Weighted clusters for the transverse-field Ising antiferromagnet on the diamond-decorated Union Jack lattice, J = (1, 1, 1, 1, 1), h = 1.5

Spins 1/2 with Pauli matrices X, Y, Z sit on the infinite Union Jack lattice with every bond replaced by a bonded pair of sites, each joined to both its ends. Its 2D cell has 14 sites (A, B, C1 to C4, D1 to D8), and C1(0,1) is C1 shifted by (0,1) cells. Each cell's 30 bonds form five symmetry classes:
class 1, J₁ = 1: A–C1, A–C1(0,1), A–C2, A–C2(1,0), A–C3, A–C3(1,0), A–C4, A–C4(0,1) (making a connected net)
class 2, J₂ = 1: C1–C4, C2–C3 (making dimers)
class 3, J₃ = 1: A–D1, A–D2, A–D3, A–D4, A–D5, A–D6(1,1), A–D7(1,1), A–D8 (making eight-arm stars)
class 4, J₄ = 1: B–D1(0,−1), B–D2(0,−1), B–D3(−1,0), B–D4(−1,0), B–D5, B–D6, B–D7, B–D8 (making eight-arm stars)
class 5, J₅ = 1: D1–D2, D3–D4, D5–D8, D6–D7 (making dimers)
H = Σ J ZᵢZⱼ − h Σ Xᵢ counts each bond once, with h = 1.5. Bound the ground-state energy per site, e.

Bounds are rounded outwards (lower ones down, upper ones up). Gaps and percentages come from the printed numbers.

Let z₁, z₂, z₃, z₄, z₅ be the means of ⟨ZZ⟩ over each class and x(A), x(B), x(C), x(D) those of ⟨X⟩ over each letter's sites. Then e = (4/7)z₁ + (1/7)z₂ + (4/7)z₃ + (4/7)z₄ + (2/7)z₅ − (3/28)x(A) − (3/28)x(B) − (3/7)x(C) − (6/7)x(D). A site's X term anticommutes with its half of its bonds, of norm 8 at an A site, 4 at a B site, 1.5 at a C site and 1.5 at a D site. Their squares add, so e ≥ −(1/14)√(1.5² + 8²) − (1/14)√(1.5² + 4²) − (2/7)√(1.5² + 1.5²) − (4/7)√(1.5² + 1.5²) ≥ −2.7049.

Any state bounds e from above. These repeat a unit along the given cell vectors, perhaps with commuting or disjoint gates on top, so that interval arithmetic can evaluate them on the infinite lattice.
optimized unit | repeated by | e ≤
14 unentangled spins | (1,0) (0,1) | −1.9331
14 spins with 30 commuting gates exp(−iθSᶻSᶻ), one a bond, in local axes | (1,0) (0,1) | −1.9510
one 11-site, one 9-site and four 2-site clusters | (1,0) (0,2) | −1.9502
one 14-site cluster joined by two 4-site gates | (1,0) (0,1) | −1.9513

For Anderson's cluster bound, spread one cell's total couplings, 8 for z₁, 2 for z₂, 8 for z₃, 8 for z₄, 4 for z₅, −1.5 for x(A), −1.5 for x(B), −6 for x(C) and −12 for x(D), over the matching terms in a cluster, to make an operator W. Averaged over its symmetry copies, ⟨W⟩ = 14e in the ground state, so e ≥ λ/14 for its lowest eigenvalue λ. The weights can be tuned, and other terms added with weights that cancel over equivalent places, since neither changes that average. These are five of 32 clusters tried with tuned weights, each the best trade-off of bound and simplicity in its size range, except II, picked as a weaker contrast:
I, a hexagon with two of its 31 neighbours: A, C1, A(0,−1), D1(0,−1), B, D5, D2(0,−1), C4
II, a triangle with five of its 15 neighbours: A, D1, D2, B(0,1), C1, C4, C2(1,0), C3(1,0)
III, a hexagon with three of its 31 neighbours: A, C1, A(0,−1), D1(0,−1), B, D8, C4, D5, D2(0,−1)
IV, a triangle with three of its seven neighbours and five further sites: D1, D2, B(0,1), A, D3(−1,1), D4(−1,1), A(−1,1), C1, C4, C2(1,0), C3(1,0)
V, a class-2 bond with its two neighbours and ten further sites: C1, C4, A, A(0,−1), D3, D4, D5, D8, D1(0,−1), D2(0,−1), D6(1,0), D7(1,0), B, B(1,0)

The table has certified lower bounds on e, with the number of free weights in brackets. The gap is from a row's best bound to the best trial state's energy, relative to that energy's magnitude, 1.9513.
cluster | sites | bonds by class | equal weights | tuned weights | added pair terms | added three-site terms | gap | seconds
I | 8 | 4+1+3+3+1 | −1.9865 | −1.9615 (11) | −1.9599 (49) | not run | 0.44% | 0.7
II | 8 | 4+2+2+2+1 | −1.9686 | none free | none free | none free | 0.89% | 0.1
III | 9 | 4+1+4+4+2 | −1.9594 | none free | none free | none free | 0.42% | <0.1
IV | 11 | 4+2+4+4+2 | −1.9660 | −1.9581 (5) | −1.9580 (17) | −1.9579 (80) | 0.34% | 3
V | 14 | 4+1+8+8+4 | −1.9561 | none free | none free | not run | 0.25% | 5

Number the sites of III from 1 to 9. Equal weights put 2 for z₁ on 1–2, 1–7, 2–3, 3–7; 2 for z₂ on 2–7; 2 for z₃ on 1–6, 1–8, 3–4, 3–9; 2 for z₄ on 4–5, 5–6, 5–8, 5–9; 2 for z₅ on 4–9, 6–8; −0.75 for x(A) on 1, 3; −1.5 for x(B) on 5; −3 for x(C) on 2, 7; −3 for x(D) on 4, 6, 8, 9. Interval Cholesky factorization proves W ≥ −27.4316, so e ≥ −1.9594.

The best lower bound is the table's entry for V with equal weights, whose certificate isn't printed. So −1.9561 ≤ e ≤ −1.9513, which is 0.0182 to 0.0230 below the unentangled state's −1.9331.
uncertified mean | optimum of cluster V | best trial state | difference × coefficient in e
z₁ | −0.6193 | −0.6275 | −0.0047
z₂ | 0.3268 | 0.3378 | 0.0016
z₃ | −0.5963 | −0.6131 | −0.0096
z₄ | −0.5813 | −0.5933 | −0.0069
z₅ | 0.2974 | 0.3150 | 0.0050
x(A) | 0.2062 | 0.1584 | 0.0051
x(B) | 0.3838 | 0.3288 | 0.0059
x(C) | 0.7673 | 0.7628 | 0.0019
x(D) | 0.7804 | 0.7729 | 0.0064
The last column adds up to 0.0047, which differs from cluster V's gap of 0.0048 owing to rounding.

Retuning cluster IV, without added terms, at other values of h gives these bounds, beside some of its uncertified means:
h | e ≥ | x(A) | x(B) | x(C) | x(D)
0 | −1.2858 | 0.00 | 0.00 | 0.00 | 0.00
0.5 | −1.3865 | 0.04 | 0.07 | 0.43 | 0.43
1 | −1.6320 | 0.10 | 0.20 | 0.65 | 0.66
2 | −2.3439 | 0.48 | 0.63 | 0.87 | 0.87
2.5 | −2.7755 | 0.67 | 0.80 | 0.92 | 0.92
3.5 | −3.7012 | 0.83 | 0.92 | 0.96 | 0.96
Used as a trial state at another h, the original ground state has energy e + (−(1/14)x(A) − (1/14)x(B) − (2/7)x(C) − (4/7)x(D))(h − 1.5), which can't be below that row's bound. Since e ≤ −1.9513, h = 2 gives (1/14)x(A) + (1/14)x(B) + (2/7)x(C) + (4/7)x(D) ≤ (−2.3439 + 1.9513)/(−0.5) ≤ 0.786 and h = 1 gives (1/14)x(A) + (1/14)x(B) + (2/7)x(C) + (4/7)x(D) ≥ (−1.6320 + 1.9513)/0.5 ≥ 0.638.